Where are the electrons of Gd¹⁸⁺?

Gd¹⁸⁺ (palladium-like gadolinium) has 46 electrons and a fixed nucleus, with H = Σᵢ(−½∇ᵢ² − 64/rᵢ) + W (continuum, nonrelativistic, atomic units), where W sums 1/rᵢⱼ over 1035 pairs. Let n count the electrons within R of the nucleus. Bound ⟨n⟩ in an exact ground state, of energy E, for R = 0.032, 0.11, 0.35 and 0.92 bohr.

Bounds are rounded outwards (lower ones down, upper ones up). The gap and percentages come from the printed numbers.

The Hartree–Fock determinant [Kr] 4d¹⁰ ¹S gives E ≤ −10712. So for any number t, a lower bound L on H + tn gives, in the ground state, t⟨n⟩ ≥ L − E ≥ L + 10712. Smearing the 46 electrons to Gaussians of width s lowers their repulsion, and their difference from a screening charge (charges q shaped like exp(−r²/a²)) has a positive Coulomb energy. Dropping that square gives Onsager's inequality W ≥ Σᵢu(rᵢ) − D, with u(r) = maxₛ[Σq erf(r/√(a² + s²))/r − 1/(√(2π)s)] and D = ΣΣqq′/√(π(a² + a′²)). That leaves independent electrons, whose lowest levels we add up. At t = 0, (q, a) = (1.7, 0.023), (5.7, 0.066), (16.2, 0.17), (22.2, 0.48) gives D ≤ 3361.20 (the unrounded sum of self-energies near 50.1, 196, 616, 410 and cross terms near 156, 181, 88.6, 571, 295, 797). At a few radii, with one term for each Gaussian and the smeared electron's self-energy last, adding the terms as rounded:

r | best s | u(r) | screened charge 64 − ru
0.01 | 0.016 | 66 + 94 + 107 + 52 − 25 = 294 | 61.1
0.02 | 0.018 | 57 + 91 + 106 + 52 − 22 = 284 | 58.3
0.05 | 0.027 | 32.4 + 77.4 + 103.3 + 51.9 − 14.8 = 250.2 | 51.5
0.1 | 0.042 | 16.9 + 53.0 + 94.1 + 51.3 − 9.5 = 205.8 | 43.4
0.2 | 0.070 | 8.5 + 28.4 + 71.0 + 48.9 − 5.7 = 151.1 | 33.8
0.5 | 0.16 | 3.40 + 11.40 + 32.32 + 37.20 − 2.49 = 81.83 | 23.1
1 | 0.37 | 1.70 + 5.70 + 16.19 + 21.76 − 1.08 = 44.27 | 19.7

Lower bounds on the filled levels of −½∇² − 64/r + u are 1s² −1768.28, 2s² −299.99, 2p⁶ −287.63, 3s² −80.98, 3p⁶ −75.26, 3d¹⁰ −64.29, 4s² −29.00, 4p⁶ −26.64, 4d¹⁰ −22.30, so E ≥ −7559.58 − 3361.20 ≥ −10921. That gap, 209 or 2.0% of the upper bound's size, gets divided by t, so t can't be small, while a large t distorts the atom.

The term tn is a barrier of radius R for t > 0, which bounds the count from below, and a well for t < 0, which bounds it from above. The screening is refitted each time. The table has the best t tried from a round series, and, if that gives information, a smaller and a larger one.

R | t | L | count
0.032 | 500 | −9973 | ≥ 1.4
0.032 | 1000 | −9145 | ≥ 1.5
0.032 | 2000 | −7952 | ≥ 1.3
0.032 | −300 | −11551 | ≤ 2.8
0.032 | −700 | −12472 | ≤ 2.6
0.032 | −1500 | −14712 | ≤ 2.7
0.11 | 100 | −9998 | ≥ 7.1
0.11 | 200 | −9191 | ≥ 7.6
0.11 | 500 | −7687 | ≥ 6.0
0.11 | −70 | −11636 | ≤ 13.2
0.11 | −150 | −12537 | ≤ 12.2
0.11 | −300 | −14523 | ≤ 12.8
0.35 | 30 | −10100 | ≥ 20.4
0.35 | 70 | −9125 | ≥ 22.6
0.35 | 150 | −8014 | ≥ 17.9
0.35 | −20 | −11496 | ≤ 39.2
0.35 | −50 | −12462 | ≤ 35.0
0.35 | −100 | −14437 | ≤ 37.3
0.92 | 15 | −10267 | ≥ 29.6
0.92 | 30 | −9743 | ≥ 32.3
0.92 | 70 | −8601 | ≥ 30.1
0.92 | −700 | −43098 | ≤ 46.3 (no information)

For the barrier of height 70 and radius 0.35, (q, a) = (1.9, 0.024), (6.9, 0.073), (8, 0.2), (28.9, 0.54) gives D ≤ 2615.70 and, per electron, the lower bounds 1s² −1736.35, 2s² −262.89, 2p⁶ −251.88, 3s² −48.17, 3p⁶ −42.28, 3d¹⁰ −30.95, 4s² −23.54, 4p⁶ −21.12, 4d¹⁰ −16.56, so H + tn ≥ −6508.68 − 2615.70 ≥ −9125. Hence ⟨n⟩ ≥ (−9125 + 10712)/70 ≥ 22.6. Keeping the screening of t = 0 would give only 20.2.

For the well of depth 50 and radius 0.35, (q, a) = (1.7, 0.023), (5.5, 0.064), (29, 0.21), (9.9, 0.42) gives D ≤ 4047.39 and, per electron, the lower bounds 1s² −1796.35, 2s² −328.63, 2p⁶ −316.17, 3s² −109.13, 3p⁶ −103.69, 3d¹⁰ −93.16, 4s² −29.03, 4f¹⁴ −27.37, 4p² −27.00, so H + tn ≥ −8414.22 − 4047.39 ≥ −12462. Hence ⟨n⟩ ≤ (−12462 + 10712)/(−50) ≤ 35.0. Keeping the screening of t = 0 would give only 36.5.

Taking the best rows, and that the count lies between 0 and 46:

R | subshells with ⟨r⟩ < R | determinant's count | certified count | enclosed charge 64 − ⟨n⟩
0.032 | 1s | 2.0 | 1.5 to 2.6 | 61.4 to 62.5
0.11 | 1s 2s 2p | 9.7 | 7.6 to 12.2 | 51.8 to 56.4
0.35 | 1s 2s 2p 3s 3p 3d | 27.9 | 22.6 to 35.0 | 29.0 to 41.4
0.92 | 1s 2s 2p 3s 3p 3d 4s 4p 4d | 45.0 | 32.3 to 46.0 | 18.0 to 31.7

The intervals span 55%, 47%, 44% and 30% of the determinant's counts. On average at most 13.7 electrons lie beyond 0.92 bohr.